The curvature of the energy in N for hard-core bosons on a graph of seven sites and twelve bonds

The bonds ⟨ij⟩ are 1–2, 1–3, 1–4, 2–5, 2–6, 3–6, 3–7, 4–5, 4–7, 5–6, 5–7, 6–7. N bosons, at most one to a site, have H = Σ [V nᵢnⱼ − t(bᵢ†bⱼ + bⱼ†bᵢ)]. With E(N) the lowest eigenvalue, is G = E(N + 1) + E(N − 1) − 2E(N) positive?
  (a) N = 5; t = 3 on 5–6, 5–7, 6–7 and 1 elsewhere; V = −4 on 1–2, 1–3, 1–4, −2 on 5–6, 5–7, 6–7 and 4 elsewhere
  (b) N = 5; t = 1; V = 4

Bounds are rounded outwards (lower ones down, upper ones up). Percentages come from the rounded numbers as printed.

(a) Take N = 4. No off-diagonal element is positive, so by Perron–Frobenius some ground state is nonnegative and has every symmetry. Up to the site permutations (2 3 4)(5 6 7) and (2 3)(5 7), the amplitudes (with their weights) are ψ₁ on 1111000 (1), ψ₂ on 1110100 (6), ψ₃ on 1110010 (3), ψ₄ on 1100110 (3), ψ₅ on 1100101 (6), ψ₆ on 1000111 (1), ψ₇ on 0111100 (3), ψ₈ on 0110110 (6), ψ₉ on 0110101 (3), ψ₁₀ on 0100111 (3). The weight w counts the configurations that share an amplitude. H is symmetric for the squared norm Σ wψ², and ⟨H⟩ = Σ wψ(Hψ)/Σ wψ². On the amplitudes, H acts as
  (Hψ)₁ = −12ψ₁ − 6ψ₂
  (Hψ)₂ = −ψ₁ − 7ψ₂ − 3ψ₃ − ψ₄ − 2ψ₅ − ψ₇
  (Hψ)₃ = −6ψ₂ − 2ψ₅ − ψ₇
  (Hψ)₄ = −2ψ₂ + 2ψ₄ − 6ψ₅ − 2ψ₈
  (Hψ)₅ = −2ψ₂ − ψ₃ − 3ψ₄ − 5ψ₅ − ψ₆ − ψ₈ − ψ₉
  (Hψ)₆ = −6ψ₅ − 6ψ₆ − 3ψ₁₀
  (Hψ)₇ = −2ψ₂ − ψ₃ + 2ψ₇ − 2ψ₈ − 2ψ₉
  (Hψ)₈ = −ψ₄ − ψ₅ − ψ₇ + 7ψ₈ − 3ψ₉ − ψ₁₀
  (Hψ)₉ = −2ψ₅ − 2ψ₇ − 6ψ₈ + 6ψ₉ − 2ψ₁₀
  (Hψ)₁₀ = −ψ₆ − 2ψ₈ − 2ψ₉ + 2ψ₁₀
For any positive ψ, the lowest level is a weighted average of the entry-by-entry ratios Hψ/ψ, as the overlap of ψ with that nonnegative ground state shows. So the least ratio is a lower bound (Barta), while ⟨H⟩ is an upper bound. ψ = (37, 11, 6, 4, 6, 6, 3, 1, 2, 1) gives Hψ = (−510, −151, −81, −52, −79, −75, −28, −13, −14, −10), with ratios of about −13.78, −13.73, −13.5, −13, −13.17, −12.5, −9.33, −13, −7, −10. The least gives E(4) ≥ −510/37 ≥ −13.7838, and ⟨H⟩ = (−18870 − 9966 − 1458 − 624 − 2844 − 450 − 252 − 78 − 84 − 30)/(1369 + 726 + 108 + 48 + 216 + 36 + 27 + 6 + 12 + 3) ≤ −13.5852.

Take N = 5. The amplitudes (with their weights) are ψ₁ on 1111100 (3), ψ₂ on 1110110 (6), ψ₃ on 1110101 (3), ψ₄ on 1100111 (3), ψ₅ on 0111110 (3), ψ₆ on 0110111 (3). Now
  (Hψ)₁ = −10ψ₁ − 2ψ₂ − 2ψ₃
  (Hψ)₂ = −ψ₁ − ψ₂ − 3ψ₃ − ψ₄ − ψ₅
  (Hψ)₃ = −2ψ₁ − 6ψ₂ − 2ψ₃ − 2ψ₄ − ψ₅
  (Hψ)₄ = −2ψ₂ − 2ψ₃ − 2ψ₄ − 2ψ₆
  (Hψ)₅ = −2ψ₂ − ψ₃ + 8ψ₅ − 2ψ₆
  (Hψ)₆ = −2ψ₄ − 2ψ₅ + 10ψ₆
ψ = (29, 7, 12, 5, 2, 1) gives Hψ = (−328, −79, −136, −50, −12, −4), with ratios of about −11.31, −11.29, −11.33, −10, −6, −4. The least gives E(5) ≥ −34/3 ≥ −11.3334, and ⟨H⟩ = (−28536 − 3318 − 4896 − 750 − 72 − 12)/(2523 + 294 + 432 + 75 + 12 + 3) = −4176/371 ≤ −11.2560.

Take N = 6. The amplitudes (with their weights) are ψ₁ on 1111110 (3), ψ₂ on 1110111 (3), ψ₃ on 0111111 (1). Now
  (Hψ)₁ = −4ψ₁ − 2ψ₂
  (Hψ)₂ = −2ψ₁ + 2ψ₂ − ψ₃
  (Hψ)₃ = −3ψ₂ + 18ψ₃
ψ = (16, 5, 1) gives Hψ = (−74, −23, 3), with ratios −4.625, −4.6, 3. The least gives E(6) ≥ −37/8 = −4.625, and ⟨H⟩ = (−3552 − 345 + 3)/(768 + 75 + 1) = −1947/422 ≤ −4.6137.

Hence G ≥ −4.625 − 13.7838 − 2·(−11.256) = 4.1032 and G ≤ −4.6137 − 13.5852 − 2·(−11.3334) = 4.4679, a range of 8.5% of the uncertified numerical value 4.284. So G > 0, and at any chemical potential μ strictly between 2.5278 and 6.631, E − μN is lower at N = 5 than at 4 or 6.

(b) Take N = 4. Up to the site permutations (2 3 4)(5 6 7) and (2 3)(5 7), the amplitudes (with their weights) are ψ₁ on 1111000 (1), ψ₂ on 1110100 (6), ψ₃ on 1110010 (3), ψ₄ on 1100110 (3), ψ₅ on 1100101 (6), ψ₆ on 1000111 (1), ψ₇ on 0111100 (3), ψ₈ on 0110110 (6), ψ₉ on 0110101 (3), ψ₁₀ on 0100111 (3). Now
  (Hψ)₁ = 12ψ₁ − 6ψ₂
  (Hψ)₂ = −ψ₁ + 11ψ₂ − ψ₃ − ψ₄ − 2ψ₅ − ψ₇
  (Hψ)₃ = −2ψ₂ + 16ψ₃ − 2ψ₅ − ψ₇
  (Hψ)₄ = −2ψ₂ + 16ψ₄ − 2ψ₅ − 2ψ₈
  (Hψ)₅ = −2ψ₂ − ψ₃ − ψ₄ + 11ψ₅ − ψ₆ − ψ₈ − ψ₉
  (Hψ)₆ = −6ψ₅ + 12ψ₆ − 3ψ₁₀
  (Hψ)₇ = −2ψ₂ − ψ₃ + 6ψ₇ − 2ψ₈ − 2ψ₉
  (Hψ)₈ = −ψ₄ − ψ₅ − ψ₇ + 15ψ₈ − ψ₉ − ψ₁₀
  (Hψ)₉ = −2ψ₅ − 2ψ₇ − 2ψ₈ + 12ψ₉ − 2ψ₁₀
  (Hψ)₁₀ = −ψ₆ − 2ψ₈ − 2ψ₉ + 20ψ₁₀
ψ = (10, 12, 7, 5, 10, 10, 38, 7, 15, 4) gives Hψ = (48, 52, 30, 22, 42, 48, 153, 33, 62, 26), with ratios of about 4.8, 4.33, 4.29, 4.4, 4.2, 4.8, 4.03, 4.71, 4.13, 6.5. The least gives E(4) ≥ 153/38 ≥ 4.0263, and ⟨H⟩ = (480 + 3744 + 630 + 330 + 2520 + 480 + 17442 + 1386 + 2790 + 312)/(100 + 864 + 147 + 75 + 600 + 100 + 4332 + 294 + 675 + 48) ≤ 4.1623.

Take N = 5. The amplitudes (with their weights) are ψ₁ on 1111100 (3), ψ₂ on 1110110 (6), ψ₃ on 1110101 (3), ψ₄ on 1100111 (3), ψ₅ on 0111110 (3), ψ₆ on 0110111 (3). Now
  (Hψ)₁ = 18ψ₁ − 2ψ₂ − 2ψ₃
  (Hψ)₂ = −ψ₁ + 23ψ₂ − ψ₃ − ψ₄ − ψ₅
  (Hψ)₃ = −2ψ₁ − 2ψ₂ + 20ψ₃ − 2ψ₄ − ψ₅
  (Hψ)₄ = −2ψ₂ − 2ψ₃ + 24ψ₄ − 2ψ₆
  (Hψ)₅ = −2ψ₂ − ψ₃ + 18ψ₅ − 2ψ₆
  (Hψ)₆ = −2ψ₄ − 2ψ₅ + 28ψ₆
ψ = (37, 15, 34, 13, 29, 7) gives Hψ = (568, 232, 521, 200, 444, 112), with ratios of about 15.35, 15.47, 15.32, 15.38, 15.31, 16. The least gives E(5) ≥ 444/29 ≥ 15.3103, and ⟨H⟩ = (63048 + 20880 + 53142 + 7800 + 38628 + 2352)/(4107 + 1350 + 3468 + 507 + 2523 + 147) ≤ 15.3570.

Take N = 6. The amplitudes (with their weights) are ψ₁ on 1111110 (3), ψ₂ on 1110111 (3), ψ₃ on 0111111 (1). Now
  (Hψ)₁ = 30ψ₁ − 2ψ₂
  (Hψ)₂ = −2ψ₁ + 36ψ₂ − ψ₃
  (Hψ)₃ = −3ψ₂ + 36ψ₃
ψ = (34, 11, 5) gives Hψ = (998, 323, 147), with ratios of about 29.35, 29.36, 29.4. The least gives E(6) ≥ 499/17 ≥ 29.3529, and ⟨H⟩ = (101796 + 10659 + 735)/(3468 + 363 + 25) ≤ 29.3543.

Hence G ≥ 29.3529 + 4.0263 − 2·15.357 = 2.6652 and G ≤ 29.3543 + 4.1623 − 2·15.3103 = 2.896, a range of 8.3% of the numerical value 2.793. So G > 0, and at any chemical potential μ strictly between 11.3307 and 13.9959, E − μN is lower at N = 5 than at 4 or 6.